16 strictly correlated electrons in a power-law dot

In the continuous plane, 16 electrons have a density ρ ∝ (1 + r²/4)⁻⁴. Pairs at distance d repel with w = 1/d − 1/√(d² + 4). V is the least mean repulsion of any plan, a joint distribution of the 16 positions with density ρ.

Bounds on V are rounded outwards (lower ones down, upper ones up), and percentages come from the printed numbers unless stated otherwise.

A first bound uses only ∫r²ρ = 16·2 = 32. As Σ_{i<j} d² = 16Σ|r_i|² − |Σr_i|², the mean d² of the 120 pairs is at most (2/15)·32 ≈ 4.27, and since w is falling and convex in d², V is at least 120 times w at that d²: V ≥ 16.3.

Upper bounds. The mean number N(r) within r is 1, 2, … at r = 0.295, 0.427, 0.535, 0.634, 0.729, 0.824, 0.920, 1.02, 1.13, 1.24, 1.38, 1.53, 1.73, 2.00, 2.47. Cut ρ into 1600 thin annuli of equal weight, deal them into 100 equally likely configurations, optimize each one's angles and rotate it at random. Placing electrons at N(r) = t, 1 + t, 2 + t, … for 0 < t < 1 gives V ≤ 43.560, the zigzag t, 2 − t, 2 + t, 4 − t, 4 + t, … gives 43.443, and annealing the deal gives 43.354 (11 s).

Lower bounds. Suppose w ≥ g = u(r) + u(r′) + Σ_{l≤L} K_l(r, r′) cos lθ at all radii and mutual angles θ, where each kernel K_l is positive semidefinite. Summed over all pairs and self-pairs, its term is a sum of squared multipole moments, which average at least those of ρ (zero for l > 0). So V ≥ 15∫ρu + ½∬ρρK₀ − ½Σ∫ρK_l(r, r). A semidefinite program finds g in 20 radial splines, and interval arithmetic checks it everywhere, lowering it slightly where needed. Gaps to the best plan are relative to its repulsion:
L | unknowns | V ≥ | gap | time | g at r = r′ = 1
0 | 210 | 22.546 | 48% | 6 s | 0.146
1 | 420 | 34.733 | 20% | 10 s | 0.296 + 0.234 cos θ
2 | 630 | 39.968 | 7.8% | 13 s | 0.406 + 0.394 cos θ + 0.134 cos 2θ
3 | 840 | 42.129 | 2.8% | 17 s | 0.482 + 0.507 cos θ + 0.223 cos 2θ + 0.071 cos 3θ
4 | 1050 | 42.948 | 0.94% | 23 s | 0.534 + 0.591 cos θ + 0.287 cos 2θ + 0.122 cos 3θ + 0.038 cos 4θ
6 | 1470 | 43.260 | 0.22% | 34 s | 0.580 + 0.666 cos θ + 0.350 cos 2θ + 0.171 cos 3θ + 0.075 cos 4θ + 0.027 cos 5θ + 0.006 cos 6θ
8 | 1890 | 43.262 | 0.21% | 54 s | 0.580 + 0.667 cos θ + 0.351 cos 2θ + 0.172 cos 3θ + 0.076 cos 4θ + 0.027 cos 5θ + 0.006 cos 6θ
Terms of g under 0.0005 in size are left out.

So 43.262 ≤ V ≤ 43.354. What follows is uncertified. In the best plan, multipole fluctuations account for 3% of the unrounded gap (l = 0), 11% (l = 1), 8% (l = 2), 4% (l = 3) and 4% (l = 4). The rest is any other l, w − g on the plan's pairs, and discretization.

The bound's derivative approximates the Kantorovich potential v = δV/δρ; a trap −v would balance the repulsion. The last three columns are averages over the best plan, for an electron at r and for the count within r:
r | N(r) | ρ | v − v(3.6) | outward force | distance to nearest neighbour | count's variance
0.13 | 0.20 | 3.8 | 10.5 | 2.1 | 0.53 | 0.2
0.23 | 0.62 | 3.6 | 10.3 | 3.3 | 0.52 | 0.2
0.45 | 2.20 | 3.1 | 9.36 | 5.4 | 0.54 | 0.5
0.62 | 3.85 | 2.6 | 8.38 | 6.2 | 0.58 | 0.2
0.78 | 5.54 | 2.2 | 7.37 | 6.5 | 0.62 | 0.7
0.94 | 7.21 | 1.7 | 6.35 | 6.3 | 0.67 | 0.4
1.1 | 8.76 | 1.3 | 5.37 | 5.8 | 0.72 | 0.7
1.3 | 10.44 | 0.93 | 4.29 | 4.9 | 0.83 | 0.4
1.6 | 12.37 | 0.53 | 2.98 | 3.7 | 0.98 | 0.7
1.9 | 13.68 | 0.29 | 2.03 | 2.7 | 1.1 | 0.3
2.8 | 15.38 | 0.050 | 0.533 | 1.0 | 1.7 | 0.3
3.6 | 15.79 | 0.012 | 0 | 0.44 | 2.4 | 0.2

How closely the rounded series for g follow w at r = r′ = 1 (rounded and not yet lowered, they can slightly exceed it):
θ | w | L = 1 | L = 2 | L = 4 | L = 8
15° | 3.335 | 0.522 | 0.903 | 1.459 | 1.695
30° | 1.448 | 0.499 | 0.814 | 1.170 | 1.266
45° | 0.840 | 0.461 | 0.685 | 0.828 | 0.835
60° | 0.553 | 0.413 | 0.536 | 0.545 | 0.548
75° | 0.394 | 0.357 | 0.392 | 0.371 | 0.391
90° | 0.299 | 0.296 | 0.272 | 0.285 | 0.299
105° | 0.239 | 0.235 | 0.188 | 0.238 | 0.237
120° | 0.199 | 0.179 | 0.142 | 0.198 | 0.198
150° | 0.158 | 0.093 | 0.132 | 0.147 | 0.157
180° | 0.146 | 0.062 | 0.146 | 0.146 | 0.147

Each program's dual is a relaxed pair distribution. In any plan 16 + 2⟨Σ_{i<j} cos lθ⟩ is a mean square, but these distributions need to keep it nonnegative only for l ≤ L:
l | L = 1 | L = 2 | L = 4 | L = 8 | plan
1 | 0.2 | 0.6 | 0.1 | 0.2 | 0.2
2 | −215 | 0.4 | 1.5 | 0.9 | 0.6
3 | 59 | −199 | 1.8 | 4 | 4
4 | 229 | 75 | 5 | 1.8 | 1.7
5 | −51 | 31 | −129 | 12 | 14
6 | −168 | 188 | 94 | 10 | 8